Density-matrix conditions for the dianion of p-divinylbenzene in the Hubbard model

The neutral parent is C₁₀H₁₀, with the SMILES C=Cc1ccc(C=C)cc1. Its 10 carbons, numbered in that order, have one π orbital each, and the 10 bonds are 1–2–…–8, 9–10, 3–10 and 6–9. The Hamiltonian is H = −t Σ hᵢⱼ + U Σ nᵢ↑nᵢ↓, where hᵢⱼ = Σσ (c†ᵢσ cⱼσ + h.c.) hops along a bond. Here t = 1 and U = 3, so energies are in units of t.

We bound E₀, the lowest energy of this finite lattice model with 12 π electrons and any spin, by minimizing ⟨H⟩ under conditions that every two-electron density matrix obeys. The dual solutions are verified in interval arithmetic.

Bounds are rounded outwards (lower ones down, upper ones up). Gaps, gains and their percentages come from the printed numbers.

The Hückel levels are ±2.214, ±1.675, ±1 (twice) and ±0.539, so 12 free electrons close a shell below a gap of 0.461. The best determinant found, which breaks spin symmetry with |n↑ − n↓| up to 0.61, gives E₀ ≤ −1.200 and a Lanczos vector of spin 0 over 44,100 determinants gives E₀ ≤ −2.256, a correlation energy of 1.056.

Averaged over spin rotations and the four permutations of the atoms that preserve H, the one- and two-electron density matrices have 803 distinct entries, which fix ⟨H⟩ and are tied by ⟨Σnᵢ⟩ = 12 and ⟨c†c(Σnᵢ − 12)⟩ = 0. Condition D asks for ⟨A†A⟩ ≥ 0 for every combination A of products cc, which gives blocks of 55 singlet and 45 triplet pairs. Alone, it lets all 66 electron pairs take the ground state of two electrons with the one-body terms divided by 11. That energy is at least −0.3688 for a singlet and −0.3536 for a triplet, so E₀ ≥ 66×(−0.3688) = −24.3408. This puts 9.76 electrons in one orbital.

Q does the same for c†c†, and G for c†c less a constant, with 100 charge and 100 spin operators. T1 and T2 ask for ⟨A†A + AA†⟩ ≥ 0 with A made of ccc or of c†cc, in which three-electron terms cancel; T2 has 1000 spin-½ and 450 spin-3/2 operators. Symmetry splits the blocks further.

conditions | largest block | seconds | E₀ ≥ | gap/correlation energy
DQ | 22 | 1.1 | −3.951 | 161%
DG | 34 | 2.9 | −3.216 | 91%
DQG | 34 | 3.6 | −2.562 | 29%
DQG + T1 | 100 | 15 | −2.434 | 17%
DQG + T2 terms within a bond | 34 | 3.4 | −2.560 | 29%
DQG + T2 terms on any two atoms | 94 | 5.6 | −2.501 | 23%
DQG + T1 + T2 | 304 | 140 | −2.317 | 5.8%

The optima found violate the missing conditions by these lowest eigenvalues, for A with a unit vector of coefficients over distinct products of spin orbitals.

optimum | Q (singlet, triplet) | G (charge, spin) | T1 (spin ½, 3/2) | T2 (spin ½, 3/2)
D | −4.7, −4.7 | −20, −49 | −4.9, −4.9 | −49, −49
DQ | imposed | −0.27, −0.35 | −0.10, −0.044 | −0.41, −0.38
DG | −0.11, −0.051 | imposed | −0.11, −0.051 | −0.14, −0.077
DQG | imposed | imposed | −0.037, −0.013 | −0.056, −0.026
DQG + T1 | imposed | imposed | imposed | −0.023, −0.015

A most violated T2 operator at the DQG optimum has 0.02%, 33.59% and 66.39% of its weight on one, two and three atoms. Of the 0.245 that T1 and T2 gain together, T1 alone brings 52% and T2 within bonds 1%. Taking one block out of DQG lowers its unrounded bound by 0.429 for Q's singlets, 0.314 for G's spin block, 0.138 for D's singlets, 0.059 for G's charge block and 0.037 for Q's triplets, and by under 0.001 for D's triplets. Some of the uncertified optimal moments compare with the symmetry-averaged trial state's as follows.

moment | DQ | DQG | all five | trial state
⟨n₁⟩ | 1.258 | 1.230 | 1.260 | 1.274
⟨n₂⟩ | 1.190 | 1.196 | 1.204 | 1.204
⟨n₃⟩ | 1.224 | 1.215 | 1.244 | 1.260
⟨n₄⟩ | 1.164 | 1.180 | 1.146 | 1.131
⟨n₁↑n₁↓⟩ | 0.268 | 0.262 | 0.298 | 0.312
⟨n₂↑n₂↓⟩ | 0.218 | 0.268 | 0.288 | 0.292
⟨n₃↑n₃↓⟩ | 0.243 | 0.285 | 0.323 | 0.340
⟨n₄↑n₄↓⟩ | 0.194 | 0.239 | 0.230 | 0.223
⟨h₁₂⟩ | 1.317 | 1.236 | 1.256 | 1.270
⟨h₂₃⟩ | 1.013 | 1.005 | 1.033 | 1.045
⟨h₃₄⟩ | 0.830 | 0.882 | 0.844 | 0.818
⟨h₄₅⟩ | 1.332 | 1.155 | 1.284 | 1.348
⟨S₁·S₂⟩ | −0.581 | −0.291 | −0.278 | −0.276
⟨S₂·S₃⟩ | −0.320 | −0.164 | −0.158 | −0.156
⟨S₃·S₄⟩ | −0.216 | −0.134 | −0.107 | −0.096
⟨S₄·S₅⟩ | −0.603 | −0.272 | −0.332 | −0.364
natural occupation 5 | 1.919 | 1.875 | 1.879 | 1.877
natural occupation 6 | 1.853 | 1.552 | 1.710 | 1.802
natural occupation 7 | 0.260 | 0.487 | 0.274 | 0.211
natural occupation 8 | 0.104 | 0.256 | 0.235 | 0.174

As U varies, the first three rungs give these lower bounds.

U | best determinant | trial spin | E₀ ≤ | DQ | DG | DQG | last gap/correlation energy
−4 | −28.213 | 0 | −29.381 | −121.118 | −30.046 | −29.719 | 29%
1 | −8.142 | 0 | −8.307 | −8.746 | −8.414 | −8.337 | 18%
2 | −4.549 | 0 | −5.150 | −6.245 | −5.606 | −5.282 | 22%
4 | 1.787 | 0 | 0.427 | −1.761 | −1.107 | −0.070 | 37%
8 | 11.504 | 0 | 9.937 | 6.604 | 5.825 | 8.882 | 67%
16 | 28.057 | 0 | 26.948 | 22.837 | 17.062 | 25.429 | 137%